Building Bazley's bound for ¹Σ⁺, ³Σ⁺ and ³Π in NLi⁸⁺ at R = 1.25 bohr

Two electrons move in the continuum around fixed nuclei: N and Li are a distance R apart, where R = 1.25. In atomic units Ĥ = h₁ + h₂ + 1/r₁₂, with h = −∇²/2 − 7/r_N − 3/r_Li. Energies omit the nuclear repulsion, 21/1.25 = 16.8. The point group is C∞v, of whose rotations about the z axis only multiples of 45° are used to sort the states. In each of the sectors ¹Σ⁺ (totally symmetric), ³Σ⁺ and ³Π (transforming like x), the levels are E₀ ≤ E₁ ≤ …, with each multiplet counted once. Which configurations carry the lower bound on E₀?

Bounds are rounded outwards (lower ones down, upper ones up). Gaps and percentages come from the printed numbers.

The states of h below −3.24 are counted by the eigenvalues above 1 of its Birman–Schwinger kernel. Expanding that in 1300 Sturmians, with a bound on the rest, shows that eigenvalue number 19 is at most 0.972, so there are only 18: 8×σ + 4×π + δ. Gaussian orbitals |i⟩ approximate those, and 3×π + 6×σ + δ more, marked °, allow for correlation. Bounds on their residuals prove h ≥ Σ eᵢ|i⟩⟨i| − 3.24(1 − P), where P projects on all 32. These are the main ones used below, with their radius about the centre of charge, their mean inverse distance from each kind of centre (which shows where they sit) and their e:

orbital | √⟨r²⟩ | ⟨1/r_N⟩ | ⟨1/r_Li⟩ | e
1σ | 0.446 | 7.00 | 0.80 | −26.929
2σ | 0.825 | 1.18 | 2.50 | −10.680
1π | 0.814 | 1.77 | 0.80 | −8.421
3σ | 1.06 | 1.81 | 0.60 | −7.901
4σ | 0.88 | 1.54 | 1.94 | −7.818
2π | 1.2 | 0.92 | 1.06 | −5.371
5σ | 1.6 | 0.77 | 0.89 | −4.862
3π | 1.8 | 0.85 | 0.53 | −4.209
6σ | 2.0 | 0.85 | 0.42 | −3.930
7σ | 2.0 | 0.67 | 0.87 | −3.741
5π° | 1.3 | 1.67 | 0.64 | −2.276
9σ° | 1.3 | 1.20 | 1.28 | −2.222
6π° | 1.2 | 1.68 | 0.86 | −1.491
10σ° | 1.6 | 1.49 | 0.58 | −1.463
7π° | 0.66 | 4.51 | 0.82 | 8.499
14σ° | 0.60 | 10.17 | 0.78 | 17.275

Without repulsion a configuration has its bare energy, the sum of its e. A state with an electron outside P is only known to lie above −26.929 − 3.24 = −30.169, a ceiling on every bound from these orbitals. Bazley's projection restores part of the repulsion: by Cauchy–Schwarz, 1/r₁₂ is at least the operator that is (Q r₁₂ Q)⁻¹ on a set Q of configurations and 0 elsewhere, so that replacement lowers every level. A bound is set either by an eigenvalue of the matrix inside Q or by something left outside. Q starts from the lowest configuration. Each later step adds the lowest one outside if that holds the bound down, and otherwise the one that gains most at that step. The first few give a certificate: with their bare energies D on a diagonal and a rounded matrix M ≥ Q r₁₂ Q, completing squares in D + M⁻¹ − x leaves as many negative ones as there are eigenvalues below x. That is done with the exact M⁻¹ and shown rounded, without terms under 0.0005, and rounding M and x can leave it a little below the table's row for the same configurations. The conclusions use each table's last row, and not these short certificates.

¹Σ⁺ has 14·15/2 (σ⊗σ) + 7·8/2 (π⊗π) + 2·3/2 (δ⊗δ) = 136 configurations. From above, 128 correlated Gaussians give −49.5908, which leaves 4.2672 to recover from bare (1σ)².

added to Q | its bare energy | bound set by | E₀ ≥ | recovered
(1σ)² | −26.929 − 26.929 = −53.858 | Q's matrix | −50.657 | 75.0%
1σ 14σ° | −26.929 + 17.275 = −9.654 | Q's matrix | −50.588 | 76.6%
1σ 3σ | −26.929 − 7.901 = −34.830 | Q's matrix | −50.504 | 78.6%
1σ 10σ° | −26.929 − 1.463 = −28.392 | Q's matrix | −50.469 | 79.4%
1σ 6σ | −26.929 − 3.930 = −30.859 | Q's matrix | −50.408 | 80.8%
1σ 9σ° | −26.929 − 2.222 = −29.151 | Q's matrix | −50.390 | 81.3%
(7π°)² | 8.499 + 8.499 = 16.998 | Q's matrix | −50.372 | 81.7%
all 136 |  | Q's matrix | −49.969 | 91.1%

For the first three, with x = −50.525:

rows of M | rows of M⁻¹, to four decimals | diagonal of D + M⁻¹ − x
0.314  −0.050  −0.072 | 3.3470  0.5223  0.3452 | 0.0140
−0.050  0.364  −0.066 | 0.5223  2.8706  0.2845 | 43.7416
−0.072  −0.066  0.798 | 0.3452  0.2845  1.3078 | 17.0028

The quadratic form is about 43.742(v₂ + 0.012v₁ + 0.007v₃)² + 17.001(v₃ + 0.020v₁)² + 0.0009v₁². Outside Q nothing is below 1σ 2σ at −37.609, so E₀ ≥ −50.525, against the table's −50.504.

³Σ⁺ has 14·13/2 (σ⊗σ) + 7·6/2 (π⊗π) + 2·1/2 (δ⊗δ) = 113 configurations. From above, 256 correlated Gaussians give −36.5462, which leaves 1.0628 to recover from bare 1σ 2σ.

added to Q | its bare energy | bound set by | E₀ ≥ | recovered
1σ 2σ | −26.929 − 10.680 = −37.609 | Q's matrix | −36.682 | 87.2%
1σ 4σ | −26.929 − 7.818 = −34.747 | Q's matrix | −36.635 | 91.6%
1σ 5σ | −26.929 − 4.862 = −31.791 | Q's matrix | −36.624 | 92.7%
1σ 9σ° | −26.929 − 2.222 = −29.151 | Q's matrix | −36.614 | 93.6%
2σ 3σ | −10.680 − 7.901 = −18.581 | Q's matrix | −36.611 | 93.9%
1σ 7σ | −26.929 − 3.741 = −30.670 | Q's matrix | −36.609 | 94.1%
2σ 4σ | −10.680 − 7.818 = −18.498 | Q's matrix | −36.606 | 94.4%
all 113 |  | Q's matrix | −36.584 | 96.4%

For the first three, with x = −36.626:

rows of M | rows of M⁻¹, to four decimals | diagonal of D + M⁻¹ − x
1.079  −0.283  −0.149 | 1.0126  0.2816  0.0864 | 0.0296
−0.283  1.007  0.035 | 0.2816  1.0721  0.0027 | 2.9511
−0.149  0.035  1.633 | 0.0864  0.0027  0.6202 | 5.4552

The quadratic form is about 5.455(v₃ + 0.016v₁)² + 2.951(v₂ + 0.095v₁)² + 0.0013v₁². Outside Q nothing is below 1σ 3σ at −34.830, so E₀ ≥ −36.626, against the table's −36.624.

³Π has 14·7 (σ⊗π) + 7·2 (π⊗δ) = 112 configurations. From above, 256 correlated Gaussians give −33.8034, which leaves 1.5466 to recover from bare 1σ 1π.

added to Q | its bare energy | bound set by | E₀ ≥ | recovered
1σ 1π | −26.929 − 8.421 = −35.350 | Q's matrix | −34.035 | 85.0%
1σ 3π | −26.929 − 4.209 = −31.138 | Q's matrix | −34.001 | 87.2%
1σ 5π° | −26.929 − 2.276 = −29.205 | Q's matrix | −33.970 | 89.2%
1σ 2π | −26.929 − 5.371 = −32.300 | Q's matrix | −33.942 | 91.0%
1σ 7π° | −26.929 + 8.499 = −18.430 | Q's matrix | −33.928 | 91.9%
1σ 6π° | −26.929 − 1.491 = −28.420 | Q's matrix | −33.919 | 92.5%
1π 3σ | −8.421 − 7.901 = −16.322 | Q's matrix | −33.912 | 93.0%
all 112 |  | Q's matrix | −33.847 | 97.2%

For the first three, with x = −33.973:

rows of M | rows of M⁻¹, to four decimals | diagonal of D + M⁻¹ − x
0.761  −0.191  −0.110 | 1.3974  0.2123  0.2077 | 0.0204
−0.191  1.569  −0.319 | 0.2123  0.7109  0.2347 | 3.5459
−0.110  −0.319  1.066 | 0.2077  0.2347  1.0297 | 5.7977

The quadratic form is about 5.798(v₃ + 0.036v₁ + 0.040v₂)² + 3.536(v₂ + 0.058v₁)² + 0.0012v₁². Outside Q nothing is below 1σ 2π at −32.300, so E₀ ≥ −33.973, against the table's −33.970.

Taking out of the full Q every configuration with an orbital of one symmetry lowers the bounds by:

orbitals | ¹Σ⁺ | ³Σ⁺ | ³Π
σ | 3.889 (to bare (1σ)²) | 1.025 (to bare 1σ 2σ) | 1.503 (to bare 1σ 1π)
π | 0.119 | 0.005 | 1.503 (to bare 1σ 1π)
δ | 0.001 | under 0.001 | 0.016

The full bounds took 12 s. In the vector that attains each (uncertified), the slack comes from the projected repulsion and from replacing h by e. Those two parts reach from the unrounded bound up to that vector's own true energy, and so need not add up to the gap to the Gaussians' upper bound. That gap is also given relative to the ionization energy (the ion's ground energy, from a separate trial function, less this level's upper bound: −26.903 + 49.590 = 22.687 for ¹Σ⁺, −26.903 + 36.546 = 9.643 for ³Σ⁺, −26.903 + 33.803 = 6.900 for ³Π).

sector | leading weights | true − projected repulsion | ⟨h₁ + h₂⟩ − bare | gap
¹Σ⁺ | (1σ)² 0.996, 1σ 3σ 0.0011 | 4.1383 − 3.7983 = 0.3400 | 0.0566 | 0.3782 (1.7%)
³Σ⁺ | 1σ 2σ 0.986, 1σ 4σ 0.012, 1σ 5σ 0.00051 | 0.9855 − 0.9824 = 0.0031 | 0.0351 | 0.0378 (0.39%)
³Π | 1σ 1π 0.983, 1σ 2π 0.0077, 1σ 3π 0.0055 | 1.4466 − 1.4325 = 0.0141 | 0.0336 | 0.0436 (0.63%)